Using the spin of an open shell in a 2-RDM bound: 7 electrons in 6 orbitals of the chloromethyl radical with its C–H4 bond stretched to 1.50 Å

The chloromethyl radical (CH₂Cl, SMILES [CH2]Cl), with its C–H4 bond stretched from 1.07 to 1.50 Å. Bond lengths in Å: C–Cl 1.68. We keep 7 electrons in 6 localized ROHF/cc-pVDZ orbitals of the doublet, and freeze the other 18. Filled in the mean field: 1 = s(Cl), 2 = σ(C–Cl), 3 = σ(C–H4). Half filled: 4 = p(C). Empty: 5 = σ*(C–H4), 6 = σ*(C–Cl).

H = Σ h_pq E_pq + ½ Σ (pq|rs)(E_pq E_rs − δ_qr E_ps), where E_pq = a_p†a_q + b_p†b_q, and a and b annihilate up and down electrons. Our bounds are for this finite model, defined by these rounded integrals, with h_pq = h_qp, (pq|rs) = (qp|rs) = (rs|pq) and all others zero. Repulsion integrals under 10 were replaced by their mean field. All energies are in millihartree.
h11 = −3021, h22 = −3427, h33 = −2637, h44 = −2555, h55 = −2185, h66 = −2525, h12 = −275, h13 = 24, h15 = 11, h16 = 199, h23 = −142, h25 = 12, h26 = −79, h35 = −378, h36 = −90, h56 = −80
(11|11) = 623, (11|22) = 407, (11|33) = 205, (11|44) = 270, (11|55) = 211, (11|66) = 400, (22|22) = 671, (22|33) = 346, (22|44) = 438, (22|55) = 355, (22|66) = 566, (33|33) = 578, (33|44) = 415, (33|55) = 552, (33|66) = 365, (44|44) = 524, (44|55) = 415, (44|66) = 452, (55|55) = 571, (55|66) = 376, (66|66) = 545
(12|12) = 22, (14|14) = 14, (16|16) = 45, (23|23) = 12, (24|24) = 23, (25|25) = 15, (26|26) = 130, (34|34) = 34, (35|35) = 158, (36|36) = 19, (45|45) = 23, (46|46) = 27, (56|56) = 22
(11|15) = 15, (11|16) = 38, (11|25) = −19, (11|26) = −103, (11|35) = 34, (11|36) = 23, (11|56) = 19, (22|12) = 41, (22|13) = −10, (22|16) = −71, (22|23) = 21, (22|25) = −17, (22|26) = 15, (22|35) = 95, (22|36) = 32, (22|56) = 11, (33|15) = −13, (33|16) = −35, (33|23) = 13, (33|25) = 31, (33|26) = 83, (33|35) = 15, (44|16) = −42, (44|23) = 19, (44|26) = 100, (44|35) = 117, (44|56) = −15, (55|15) = −12, (55|16) = −36, (55|25) = 28, (55|26) = 87, (66|12) = 17, (66|16) = −47, (66|23) = 18, (66|25) = −12, (66|26) = 47, (66|35) = 109, (66|36) = 19
(12|16) = −27, (12|26) = −18, (16|26) = −12, (16|35) = −14, (23|26) = 14, (23|35) = 19, (23|36) = 12, (23|56) = 11, (24|34) = 14, (24|46) = 22, (25|26) = 11, (25|56) = 12, (26|35) = 42, (26|56) = −13, (34|45) = 25, (34|46) = 11, (36|56) = 18

How cheaply can we narrow the window on the energy E of the lowest doublet, and how much comes from its spin alone? The variational 2-RDM (two-electron reduced density matrix) lower bound, or bootstrap, is a semidefinite program. Its unknowns are the one- and two-body moments (expectation values), and it minimizes ⟨H⟩ under conditions that the true state meets. The moments that it finds, the minimizer, need not be those of any state. They can be taken real, and averaged over spin rotations and the changes of orbitals' signs that leave H unchanged. For an open shell, averaging over rotations makes the program smaller but the bound weaker. We start with the sum rules ⟨N⟩ = 7, ⟨E_pq N⟩ = 7⟨E_pq⟩ and ⟨S²⟩ = ¾, and with ⟨O†O⟩ ≥ 0 for every O that removes two electrons (the P condition), adds two (Q) or moves one (G). Our plan from the start is to take the state with Sz = S in place of the average over rotations. In the first step we compare that with some cheap conditions, and then we set a target for the gap. At each later step we try further conditions, going on to larger ones, up to a limit, if none gains much. We shortlist them by their results, and from that list keep the cheapest that meets the target, or else the cheapest that gains at least two thirds as much as the best.

For orbital 1, say, α1 = a1†a1, β1 = b1†b1, α1′ = 1 − α1, n1 = E11, m1 = 2 − n1, q1 = n1 − 1, S1 is its spin, and z1, s1 and d1 project on zero, single and double occupation. A configuration lists the number of electrons in each orbital. The upper bound comes from a trial state, here the lowest doublet eigenvector, at −12960.613. Its main configurations, with their weights rounded down, are 222100 95.2%, 220120 2.4%, 221110 0.91%, 202102 0.62%, 211111 0.18%, 212101 0.15%. Numbers are computed in floating point unless they are called proved. Proved bounds are rounded outwards. Unproved energies and gains can be off by 1 in their last digit, as we round them so that they add up. Working uses the printed numbers, an expectation value given without working uses the unrounded moments, and a 0 may be a small number rounded.

Step 1. P, Q and G give −12967.518, which leaves a gap of 6.905. We show a few of the moments, rounded, in units of 10⁻⁴. We mostly pick ones that differ a lot from the trial state's, or that a test below depends on.
moment | meaning | trial state | minimizer
d6 | σ*(C–Cl) doubly occupied | 79 | 118
m3n5 | holes in σ(C–H4) times electrons in σ*(C–H4) | 1134 | 1332
S3·S4 | spin correlation of σ(C–H4) and p(C) | −42 | 10
S4·S5 | spin correlation of p(C) and σ*(C–H4) | −52 | 15
S4·S6 | spin correlation of p(C) and σ*(C–Cl) | −8 | −19
E53² | a pair from σ(C–H4) to σ*(C–H4) | −3118 | −3343
E43E54 | electrons from σ(C–H4) to p(C) and from p(C) to σ*(C–H4) | −1305 | −1627
Against the trial state, the minimizer changes the terms of H that move no electrons by +7.76. Among the others, it saves most on moving a pair from σ(C–H4) to σ*(C–H4) (−3.55), then two electrons from σ(C–Cl) and σ(C–H4) to σ*(C–H4) and σ*(C–Cl) (−2.83), then an electron from σ(C–Cl) to σ*(C–Cl) (−2.42).

In this step we search separately for inequalities that involve the total spin, and reserve up to two numbered tests for them, even if other kinds of test promise more. To find the other numbered tests, we scan thousands of simple inequalities and equations at the minimizer, and pick a few that it breaks, favouring short ones with a large estimated gain. For contrast, we sometimes add one that it meets.

(1) While σ*(C–Cl) holds one electron, the other orbitals have spin 0 or 1, to make ½ in all. Then S6·S = ½(S² + S6² − (S − S6)²) is ¾ or −¼. So S6·S ≥ −¼ s6.
⟨S6·S⟩ = ⟨¾ s6 + S1·S6 + S2·S6 + S3·S6 + S4·S6 + S5·S6⟩ = ¾(19) + (−4) + (−11) + 4 + (−19) + (−8) = −23.75
⟨¼ s6 + S6·S⟩ = ¼(19) + (−23.75) = −19, which is impossible. The trial state gives 24.4. Mixing in 19/43.4 ≈ 44% of the trial state would repair it, so alone it can close at most that much of the gap.

Erdahl's T1 condition is ⟨O†O + OO†⟩ ≥ 0 for any sum O of products of three annihilators. The three-body terms cancel.
(2) This tests the amplitude for moving an electron from σ(C–H4) to σ*(C–H4) with the T1 operators u = a3b4a5, v = a3b3a4 and w = a4a5b5, writing (u,v) for ⟨u†v + vu†⟩.
(u,u) = ⟨α3β4α5 + α3′β4′α5′⟩ = ⟨¼ m3 + ¼ n5 − ¼ m3q4 − ¼ m3n5 + ¼ q4n5 − ⅓ S3·S4 + ⅓ S3·S5 − ⅓ S4·S5⟩ = ¼(677) + ¼(683) − ¼(7) − ¼(1332) + ¼(6) − ⅓(10) + ⅓(1) − ⅓(15) = −1.25, which is already impossible
(v,v) = ⟨α3β3α4 + α3′β3′α4′⟩ = ⟨½ − ½ m3 + ½ q4 + z3 − ½ m3q4⟩ = 5000 − ½(677) + ½(−3) + 331 − ½(7) = 4987.5
(w,w) = ⟨α4α5β5 + α4′α5′β5′⟩ = ⟨½ − ½ q4 − ½ n5 + d5 + ½ q4n5⟩ = 5000 − ½(−3) − ½(683) + 330 + ½(6) = 4993
(u,v) = ⟨a5†b4†b3a4⟩ = ⟨⅙ E53 + ⅙ E53q4 + ⅓ E43E54⟩ = ⅙(−68) + ⅙(−1) + ⅓(−1627) ≈ −554
(u,w) = ⟨−a4†b5†b4a3⟩ = ⟨−⅙ E53 − ⅙ E53q4 − ⅓ E43E54⟩ = −⅙(−68) − ⅙(−1) − ⅓(−1627) ≈ 554
(v,w) = ⟨a5†b5†b3a3⟩ = ⟨½ E53²⟩ = ½(−3343) = −1671.5
For O = 14u + v − w, (O,O) = 196(−1.25) + 4987.5 + 4993 + 28(−554) − 28(554) − 2(−1671.5) = −17945.5, which is impossible. The trial state gives 778.

T2 is like T1, but for products of a creator followed by two annihilators.
(3) This tests the amplitude for moving an electron from σ(C–H4) to σ*(C–H4) with the T2 operators u = E45a3, v = E43a3 and w = E45a5.
(u,u) = ⟨½ m3 + ½ n5 + ½ m3q4 − ½ m3n5 − ½ q4n5 − 2 S4·S5⟩ = ½(677) + ½(683) + ½(7) − ½(1332) − ½(6) − 2(15) = −15.5, which is already impossible
(v,v) = ⟨½ − ½ m3 − ½ q4 + z3 + ½ m3q4⟩ = 5000 − ½(677) − ½(−3) + 331 + ½(7) = 4997.5
(w,w) = ⟨½ + ½ q4 − ½ n5 + d5 − ½ q4n5⟩ = 5000 + ½(−3) − ½(683) + 330 − ½(6) = 4984
(u,v) = ⟨½ E53 − ½ E53m3 + ½ E43E54⟩ = ½(−68) − ½(14) + ½(−1627) = −854.5
(u,w) = ⟨−½ E53 + ½ E53n5 − ½ E53q4 − ½ E43E54⟩ = −½(−68) + ½(17) − ½(−1) − ½(−1627) = 856.5
(v,w) = ⟨½ E53²⟩ = ½(−3343) = −1671.5
For O = 8u + v − w, (O,O) = 64(−15.5) + 4997.5 + 4984 + 16(−854.5) − 16(856.5) − 2(−1671.5) = −15043.5, which is impossible. The trial state gives 1446.

Braces limit O to some orbitals. Three sets in braces give the orbitals for each of O's three factors. Doublet or quartet limits O to that spin. We can ask that a few orbitals have a positive reduced density matrix, with only the electron numbers and spins that the other orbitals can complete. Its higher moments are new unknowns, shared with any other condition on those orbitals.
A condition's cost is its number of Lagrange multipliers: one for an equation or inequality, and r(r + 1)/2 for each spin block with r rows, which makes 2034 for P, Q and G. Its least eigenvalue is that of its matrix at the current minimizer, in the moments' units, with a row for each distinct product of operators. Its gain is the rise in the bound when we add it and solve again. A density matrix has a row for each allowed state. Higher moments are chosen to make the least eigenvalue as large as possible, even where kept conditions share them.
Instead of averaging over rotations, we can take the member |ψ⟩ of the multiplet with Sz = S. Its up and down moments are then separate unknowns, the sum rules say that N↑ − 4, N↓ − 3 and S₊ = Σ a_p†b_p annihilate it, and each block has one change in Sz instead of one spin.
To search for good orbitals for a type of condition, we estimate the gains of many choices, solve with up to three of the most promising, and list the best. Other candidates may just take the orbitals of a numbered test. In all we solve with 16 conditions, and list 11.
condition | cost | least eigenvalue | gain
(1) alone | 1 | – | 0.046
(1) for every choice of orbitals | 6 | – | 0.050
(2) with any coefficients | 6 | −92 | 2.425
T1 on {4}{3,5}{3,5} | 11 | −145 | 2.608
density matrix of {3,4,5} | 104 | −15 | 2.787
density matrices of {2,3,6}, {2,4,6}, {3,4,5} and {3,5,6} | 416 | −15 | 4.705
T2 on {3,4,5} | 423 | −198 | 2.761
quartet T2 on {3,4,5}†{2,4,5,6}{3,4,5,6} | 465 | −67 | 1.802
T2 on {2,3,5,6}†{4}{2,3,5,6} | 664 | −208 | 5.133
T1 on {2,3,4,5,6} | 875 | −169 | 5.303
P, Q and G for Sz = S | 5772 | – | 5.600
Taking Sz = S gains most in this table, but we put a low cap on the others' cost. Adding all of T1 instead would gain 6.070 at a cost of 2695. As planned, we take Sz = S from now on, and the gap falls to 1.305. We set a target of 0.2.

Step 2.
moment | meaning | trial state | minimizer
m2q4 | holes in σ(C–Cl) times excess electrons in p(C) | 0 | 7
m3n6 | holes in σ(C–H4) times electrons in σ*(C–Cl) | 44 | 114
α4 − β4 | spin density of p(C) | 9848 | 9833
α5 − β5 | spin density of σ*(C–H4) | 55 | 69
E62E53 | electrons from σ(C–Cl) to σ*(C–Cl) and from σ(C–H4) to σ*(C–H4) | −838 | −919

(4) X = α4 + β4 − α2′ takes integer values, so X(X − 1) ≥ 0.
⟨½X(X − 1)⟩ = ⟨α2′ − α2′α4 − α2′β4 + α4β4⟩ = 91 − 81 − 15 + 1 = −4, which is impossible. The trial state gives 0.

(5) In a doublet, the spins of σ(C–Cl) and σ*(C–Cl) are correlated equally along every axis, since 3 S2z S6z − S2·S6 has spin 2, which can't couple ½ to ½.
⟨3 S2z S6z − S2·S6⟩ = ⟨−½ α2′α6 + ½ β2′α6 + ½ α2′β6 + a2†b6†b2a6 − ½ β2′β6⟩ = −½(88) + ½(86) + ½(72) + 5 − ½(89) = −4.5, which is impossible.

(6) The spin of σ*(C–Cl) can't pair fully with σ(C–Cl) and σ*(C–H4) at once. They have spin j ≤ 1, and its product with a spin ½ is at least −(j + 1)/2. So S6·(S2 + S5) ≥ −s6.
⟨s6 + S2·S6 + S5·S6⟩ = 38 + (−10) + (−12) = 16, so it holds. The trial state gives 33.

T2′ extends T2 by letting each of its two squares add its own single annihilators, on any of the same orbitals, to O. Spin-resolved P, Q and G count only the part of O|ψ⟩ whose spin equals its Sz = M ≥ 0. With O′ = [S₊, O] and O″ = [S₊, O′], its squared norm is ⟨O†O⟩ − ⟨O′†O′⟩/(2M + 2) + ⟨O″†O″⟩/(2(2M + 2)(2M + 3)). The quadrupole sum rules say that all two-body operators of spin 2 have zero expectation in a doublet.
We solve with 15 conditions, and list 10.
condition | cost | least eigenvalue | gain
(4) alone | 1 | – | 0.005
quadrupole sum rules | 120 | – | 0.210
density matrix of {3,5,6} | 218 | – | 0.376
T2 on {2,3,5}†{2,6}{2,6} | 252 | −13 | 0.038
T1 on {2,3,5,6} | 620 | −23 | 0.601
spin-resolved Q | 786 | −6.0 | 0.039
spin-resolved P | 786 | −4.8 | 0.016
T2′ on {3,5,6}†{4}{2,4,6} | 1034 | −18 | 0.108
T1 on {3,5,6}{3,5,6}{1,2,5,6} | 1178 | −22 | 0.686
spin-resolved G | 3294 | −20 | 0.350
We keep T1 on {2,3,5,6}, and the gap falls to 0.704.

Step 3.
moment | meaning | trial state | minimizer
m3n6 | holes in σ(C–H4) times electrons in σ*(C–Cl) | 44 | 65
n5n6 | electrons in σ*(C–H4) times electrons in σ*(C–Cl) | 36 | 64
α4 − β4 | spin density of p(C) | 9848 | 9838
α5 − β5 | spin density of σ*(C–H4) | 55 | 61
E62E53 | electrons from σ(C–Cl) to σ*(C–Cl) and from σ(C–H4) to σ*(C–H4) | −838 | −894

(7) In a doublet, the spins of p(C) and σ*(C–Cl) are correlated equally along every axis, since S4·S6 − 3 S4z S6z has spin 2, which can't couple ½ to ½.
⟨S4·S6 − 3 S4z S6z⟩ = ⟨−½ α4α6 + ½ β4α6 + ½ α4β6 − a4†b6†b4a6 − ½ β4β6⟩ = −½(94) + ½(19) + ½(86) − 5 − ½(10) = −4.5, which is impossible.

We solve with 14 conditions, and list 9.
condition | cost | least eigenvalue | gain
quadrupole sum rules | 120 | – | 0.137
density matrix of {3,4,5} | 218 | – | 0.019
T1 on {1,2,3,6} | 620 | −3.9 | 0.095
spin-resolved P | 786 | −3.1 | 0.005
spin-resolved Q | 786 | −5.5 | 0.032
T2 on {3,5,6}†{4}{2,3,6} | 846 | −7.3 | 0.029
T2′ on {2,6}†{4}{3,5,6} | 854 | −6.5 | 0.029
T1 on {4,5}{4,5,6}{2,3,5,6} | 1048 | −6.9 | 0.107
spin-resolved G | 3294 | −17 | 0.200
We keep the quadrupole sum rules, and the gap falls to 0.567.

Step 4. The unit is now 10⁻⁵.
moment | meaning | trial state | minimizer
m1q4 | holes in s(Cl) times excess electrons in p(C) | 0 | −41
q4n5 | excess electrons in p(C) times electrons in σ*(C–H4) | 0 | −68
α4 − β4 | spin density of p(C) | 98480 | 98385
α5 − β5 | spin density of σ*(C–H4) | 551 | 612
S2·S5 | spin correlation of σ(C–Cl) and σ*(C–H4) | 14 | 54
Against the trial state, the minimizer changes the terms of H that move no electrons by +1.23. Among the others, it saves most on moving two electrons from σ(C–Cl) and σ(C–H4) to σ*(C–H4) and σ*(C–Cl) (−0.47), then a pair from σ(C–H4) to σ*(C–H4) (−0.22), then a pair from s(Cl) to σ*(C–Cl) (−0.21).

(8) An orbital that is empty or doubly occupied acts as a spin ½ (Anderson's pseudospin), which adding a pair flips. W = ¼[(n1 − 1)(n4 − 1) − (E14² + E41²)] is a product of the pseudospins of s(Cl) and p(C). It is ¼ or −¾ if neither is singly occupied, and otherwise 0. So W ≤ ¼(1 − s4).
⟨¼(1 − s4) − W⟩ = ⟨½ − ¼ α1′ − ¼ β1′ − ½ α4 − ½ β4 + ¼ α1′α4 + ¼ β1′α4 + ¼ α1′β4 + ¼ β1′β4 + ½ α4β4 + a4†b4†b1a1⟩ = 50000 − ¼(140) − ¼(131) − ½(99200) − ½(815) + ¼(115) + ¼(97) + ¼(4) + ¼(14) + ½(25) + (−1) = −6.25, which is impossible. The trial state gives 0.

(9) X = α4 + β4 + β5 − 1 takes integer values, so X(X − 1) ≥ 0.
⟨½X(X − 1)⟩ = ⟨1 − α4 − β4 − β5 + α4β4 + α4β5 + β4β5⟩ = 100000 − 99200 − 815 − 2916 + 25 + 2861 + 15 = −30, which is impossible. The trial state gives 0.

We solve with 20 conditions, and list 12. From a long list like this one we also drop some at random, but never the best of all.
condition | cost | least eigenvalue | gain
(9) alone | 1 | – | 0.005
density matrix of {1,4} | 26 | – | 0.004
(8) for every choice of orbitals | 30 | – | 0.003
density matrix of {1,2,4} | 218 | – | 0.022
T2′ on {1,3,4,5}†{4}{4,5} | 620 | −25 | 0.014
spin-resolved P | 786 | −5.5 | 0.003
spin-resolved Q | 786 | −14 | 0.033
T1 on {4}{3,5,6}{1,2,5,6} | 960 | −51 | 0.085
T2 on {1,2,5}†{3,4}{4,5} | 1020 | −21 | 0.011
T1 on {4,5,6}{4,5,6}{1,2,3,4,6} | 2180 | −64 | 0.092
T1 on {1,2,3,5,6} | 2660 | −57 | 0.264
spin-resolved G | 3294 | −46 | 0.100
We keep T1 on {1,2,3,5,6}, and the gap falls to 0.303.

Step 5.
moment | meaning | trial state | minimizer
m1q4 | holes in s(Cl) times excess electrons in p(C) | 0 | −37
α3 − β3 | spin density of σ(C–H4) | 726 | 752
α4 − β4 | spin density of p(C) | 98480 | 98431
S2·S5 | spin correlation of σ(C–Cl) and σ*(C–H4) | 14 | 28
E62E53 | electrons from σ(C–Cl) to σ*(C–Cl) and from σ(C–H4) to σ*(C–H4) | −8376 | −8775

(10) This tests a diagonal element of T2 on s(Cl) and p(C), with u = b1†a4b4.
(u,u) = ⟨β1′α4β4 + β1α4′β4′⟩ = ⟨1 − β1′ − α4 − β4 + β1′α4 + β1′β4 + α4β4⟩ = 100000 − 125 − 99216 − 785 + 97 + 9 + 9 = −11, which is impossible. The trial state gives 0.

(11) W = ¼[(n1 − 1)(n4 − 1) + (E14² + E41²)] is a product of the pseudospins of s(Cl) and p(C). It is ¼ or −¾ if neither is singly occupied, and otherwise 0. So W ≤ ¼(1 − s4).
⟨¼(1 − s4) − W⟩ = ⟨½ − ¼ α1′ − ¼ β1′ − ½ α4 − ½ β4 + ¼ α1′α4 + ¼ β1′α4 + ¼ α1′β4 + ¼ β1′β4 + ½ α4β4 − a4†b4†b1a1⟩ = 50000 − ¼(134) − ¼(125) − ½(99216) − ½(785) + ¼(114) + ¼(97) + ¼(2) + ¼(9) + ½(9) − (−1) = −4.25, which is impossible. The trial state gives 0.

We solve with 17 conditions, and list 12.
condition | cost | least eigenvalue | gain
(10) alone | 1 | – | 0.007
(11) alone | 1 | – | 0.003
density matrix of {1,4} | 26 | – | 0.008
density matrix of {1,2,4} | 218 | – | 0.026
spin-resolved Q | 786 | −6.5 | 0.013
spin-resolved P | 786 | −0.68 | 0.000
T2′ on {1,2,3,4}†{4}{1,4,5} | 1554 | −22 | 0.018
T1 on {2,3,4,5,6} | 2660 | −39 | 0.046
spin-resolved G | 3294 | −26 | 0.042
T2 on {1,2,3,5,6}†{4}{1,2,3,4,5,6} | 7130 | −32 | 0.095
all of T1 | 8610 | −43 | 0.067
T2′ on {1,2,3,4,5,6}†{2,4,5}{2,3,4,5,6} | 40026 | −57 | 0.165
The last addition has raised the gain of the density matrix of {1,4} from 0.004 to 0.008. We keep T2′ on {1,2,3,4,5,6}†{2,4,5}{2,3,4,5,6}, and the gap falls to 0.138.

That meets the target. All three spin-resolved conditions and the quadrupole sum rules, in place of our additions, would leave 0.860. Leaving out each addition in turn would lose 0.000, 0.009, 0.054 and 0.165. So T1 on {1,2,3,5,6}, the costliest that the target can spare, could now be dropped, which would save 2660 and leave a gap of 0.192. For comparison, P, Q and G for Sz = S would leave 0.262 with all of T1 at a cost of 8610, or 0.010 with all of T2′ at a cost of 109632.

For the conditions that we kept, the Lagrange multipliers write H as a constant plus terms with nonnegative expectation values (a sum-of-squares certificate, too long to print). Rounding them and the trial state, checking in exact arithmetic and rounding the result outwards proves −12960.751 ≤ E ≤ −12960.612.
Evaluating the certificate in the trial state shows where the remaining gap is, rounded so as to add up: 0.002 in P, 0.007 in Q, 0.065 in G, 0.020 in T1 on {1,2,3,5,6} and 0.044 in T2′ on {1,2,3,4,5,6}†{2,4,5}{2,3,4,5,6}. The other conditions have under 0.001 each.